Extinction rate of a population with infection, infection at distance 2, pair annihilation and pair reproduction

Each site of an infinite chain is empty (0) or holds a particle (1). Strings of adjacent sites change as follows, with * for any site, which stays as it is:
1 → 0 at rate 1
10 → 11 and 01 → 11 at rate 0.25 each
1*0 → 1*1 and 0*1 → 1*1 at rate 0.25 each
11 → 00 at rate 1.5
110 → 111 and 011 → 111 at rate 0.5 each
Bound the gap α above the empty state: the supremum of the rates at which the mean particle number decays exponentially from every finite start.

Bounds are rounded outwards (lower ones down, upper ones up). The percentage width comes from the printed bounds.

Let [w] count the occurrences of a pattern w, with * for any site, and let a prime denote the expected rate of change. Empty sites can be eliminated, as in [10] = [1] − [11]. Then
[1]′ = −2.5[11] − 0.5[1*1] − [111]
[11]′ = 0.5[1] − 2.5[11] + 0.5[1*1] − 5[111] + 0.5[1**1] + 0.25[1*11] + 0.25[11*1] − [1111]
[1*1]′ = 0.5[1] + 1.5[11] − 2.5[1*1] − 4.5[111] + 0.5[1**1] − 1.75[1*11] − 1.75[11*1] + 0.5[1***1] + 0.5[1**11] − 0.5[1*1*1] − 0.5[1*111] + 0.5[11**1] − 0.5[111*1]
[111]′ = 2[11] + 0.5[1*1] − 8.5[111] + [1*11] + [11*1] − 5[1111] + 0.25[1**11] − 0.25[1*111] + 0.25[11**1] + [11*11] − 0.25[111*1] − [11111]

Lower bounds. These equations need not close. It is enough to find a combination F, at least a multiple of the particle number, with F′ ≤ −γF in every finite configuration; then α ≥ γ.
- F = [1] has F′ = −2.5[11] − 0.5[1*1] − [111]. On the configurations 1, 11, 101, 111, 1001, 1011, 1101, 1111, −F′/F is 0, 1.25, 0.25, 2.17, 0, 1.00, 1.00, 2.63. In general −F′ = 2.5[11] + 0.5[101] + 1.5[111] ≥ 0, which does not show decay.
- F = 12[1] − 7[11] = 5[1] + 7[01] has F′ = −3.5[1] − 12.5[11] − 9.5[1*1] + 23[111] − 3.5[1**1] − 1.75[1*11] − 1.75[11*1] + 7[1111]. On the configurations 1, 11, 101, 111, 1001, 1011, 1101, 1111, −F′/F is 0.29, 1.15, 0.69, 1.00, 0.44, 1.30, 1.30, 0.91. In general −F′ − 0.29F = 0.02[1] + 1.03[11] + 13.5[011] + 9.5[101] + 3.5[1001] + 5.25[1011] + 5.25[1101] ≥ 0, so α ≥ 0.29.
- F = 5[1] − 4[11] − [1*1] + 2[111] = 2[1] + [01] + [001] + [010] has F′ = −2.5[1] − [1*1] + 2.5[111] − 2.5[1**1] + 2.75[1*11] + 2.75[11*1] − 6[1111] − 0.5[1***1] + 0.5[1*1*1] + 2[11*11] − 2[11111]. On the configurations 1, 11, 101, 111, 1001, 1011, 1101, 1111, −F′/F is 0.50, 0.83, 0.67, 0.75, 0.75, 0.83, 0.83, 1.00. In general −F′ − 0.5F = 0.75[11] + 0.5[0011] + 0.25[0101] + 0.75[0110] + 2.5[1001] + 1.25[1010] + 2.25[1111] + 1.5[01011] + 0.5[10001] + 0.5[10011] + 0.5[11001] ≥ 0, so α ≥ 0.5.

Upper bounds. Ending the process once its particles span more than 3 sites only speeds the decay. The shapes 1, 11, 101, 111 then have the generator G = [[−2,0.5,0.5,0], [2,−6,0,2], [2,0,−3.5,0.5], [3,2,1,−8.5]]. The vector f = (10, 7, 10, 7) has −Gf = (11.5, 8, 11.5, 5.5) ≤ 1.15f, so α ≤ 1.15. Widths 2, 4, 6, 9, 12 with f optimized give 1.77, 0.984, 0.773, 0.683, 0.6611 (the last in 5 s).

An F with F′ ≥ −γF likewise gives α ≤ γ. Linear programs over the patterns up to each length, verified in integers, give:
length | α ≥ | α ≤ | seconds
1 | none | 4.00 | 0.2
2 | 0.298 | 2.06 | 0.2
3 | 0.527 | 1.17 | 0.2
4 | 0.626 | 0.880 | 0.2
5 | 0.644 | 0.768 | 0.4
6 | 0.650 | 0.717 | 0.7
8 | 0.6531 | 0.676 | 12

So 0.6531 ≤ α ≤ 0.6611, a width of 1.2% of the upper bound. Of the lengths tried, 2 is the first to prove exponential extinction.